A spin-6 Bose gas with collision energies 5, 2, 1, 0, 5, 4, 7: bounds for all particle numbers

N bosons of spin f = 6 share one spatial mode, so each has 13 states. With n_F the number of pairs of total spin F = 0, 2, 4, 6, 8, 10, 12,
H = 5 n₀ + 2 n₂ + n₄ + 5 n₈ + 4 n₁₀ + 7 n₁₂.
Bound the ground-state energy E_N for every N, and the energy per pair e = lim 2E_N/N².

Bounds are rounded outwards (lower ones down, upper ones up), and the certificate's constant and x_F terms down. Pair fractions are rounded to sum to 1.

The energy per pair is linear in the fractions x_F of pairs with each F, and any condensate bounds it from above. In one Zeeman state the x_F are squared Clebsch–Gordan coefficients, and the energies are about 7 for |6⟩, 5.565 for |5⟩, 5.568 for |4⟩, 4.219 for |3⟩, 3.973 for |2⟩, 3.980 for |1⟩ and 4.196 for |0⟩. The lowest has x = (0, 0, 490/2431, 504/3553, 36/247, 1320/7429, 2475/7429). Among all superpositions of two Zeeman states, the following have the two lowest interior minima. The state √p |6⟩ + √(1 − p) |−3⟩ has at most 7 p² + 4.2190 (1 − p)² + 3.2759 p(1 − p), which is at most 3.381 at p = 13/40. The state √p |4⟩ + √(1 − p) |−2⟩ has at most 5.5682 p² + 3.9732 (1 − p)² + 5.0019 p(1 − p), which is at most 3.496 at p = 0.324. Varying all 13 amplitudes gives e ≤ 3.096, with x ≈ (0.0769, 0, 0, 0.3746, 0, 0.3760, 0.1725).

For k = 1, …, 12, the rank-k multipole's square, N + 2 Σ R_k(F) n_F with the 6j symbol R_k(F) = 13{6 6 F; 6 6 k}, isn't negative. So G_k = Σ R_k(F) x_F ≥ −1/(N − 1), which tends to 0. Minimizing over the x_F under such conditions bounds e from below. Start from e ≥ 0 at x₆ = 1, and each time impose the violated one that gains most. Only the closest runners-up are named, and bounds come from the unrounded minima.
1. G₁ = (−42 x₀ − 39 x₂ − 32 x₄ − 21 x₆ − 6 x₈ + 13 x₁₀ + 36 x₁₂)/42 is −0.5 there. Imposing G₁ ≥ 0 gives e ≥ 2.470, at x₆ = 13/34 and x₁₀ = 21/34. In its place, G₄ (which was −0.27) would give 0.847, G₈ (which was −0.33) would give 0.485 and G₇ (which was −0.076) would give 0.362.
2. G₄ = (47124 x₀ + 17136 x₂ − 17297 x₄ − 12600 x₆ + 16542 x₈ − 1584 x₁₀ + 9801 x₁₂)/47124 is −0.123 there. Imposing G₄ ≥ 0 gives e ≥ 3.063, at x₀ ≈ 0.064, x₆ ≈ 0.544 and x₁₂ ≈ 0.392. In its place, G₈ (which was −0.050) would give 2.608, G₂ (which was −0.27) would give 2.541 and G₃ (which was −0.091) would give 2.489.
3. G₈ = (49742 x₀ − 23902 x₂ + 17461 x₄ − 16485 x₆ + 18657 x₈ + 6193 x₁₀ + 121 x₁₂)/49742 is −0.115 there. Imposing G₈ ≥ 0 gives e ≥ 3.095, at x₀ ≈ 0.077, x₆ ≈ 0.375, x₁₀ ≈ 0.376 and x₁₂ ≈ 0.172. In its place, G₅ (which was −0.12) would give 3.091.
All 12 now hold. As Σ x_F = 1,
5 x₀ + 2 x₂ + x₄ + 5 x₈ + 4 x₁₀ + 7 x₁₂ ≥ 3.0957 + 3.348 G₁ + 4.971 G₄ + 0.2806 G₈ + 0.3403 x₂ + 2.1812 x₄ + 0.5323 x₈,
so for every N, 3.0957 N(N − 1) − 8.5996 N ≤ 2E_N ≤ 3.096 N(N − 1). This certificate is rounded.

Before rounding, the two sides agree within 10⁻⁵, so no condensate beats the best one found by more than that, while the mean over all pair states is 368/91. Unrounded, the best condensate has, for k ≤ 8, G₁ ≈ 0, G₂ ≈ 0, G₃ ≈ 0, G₄ ≈ 0, G₅ ≈ 0, G₆ ≈ 0.37, G₇ ≈ 0, G₈ ≈ 0.

At finite N, the bounds on E_N are:
N | ≥ (same certificate) | ≥ (linear program at this N) | ≤ (diagonalization) | ≤ (condensate)
4 | 1.3 | 4.9 | 9.9 | 18.6
5 | 9.4 | 12.3 | 19.7 | 31.0
6 | 20.6 | 22.3 | 29.7 | 46.5
8 | 52.2 | 52.2 | 67.8 | 86.7
9 | 72.7 | 72.7 | 88.2 | 111.5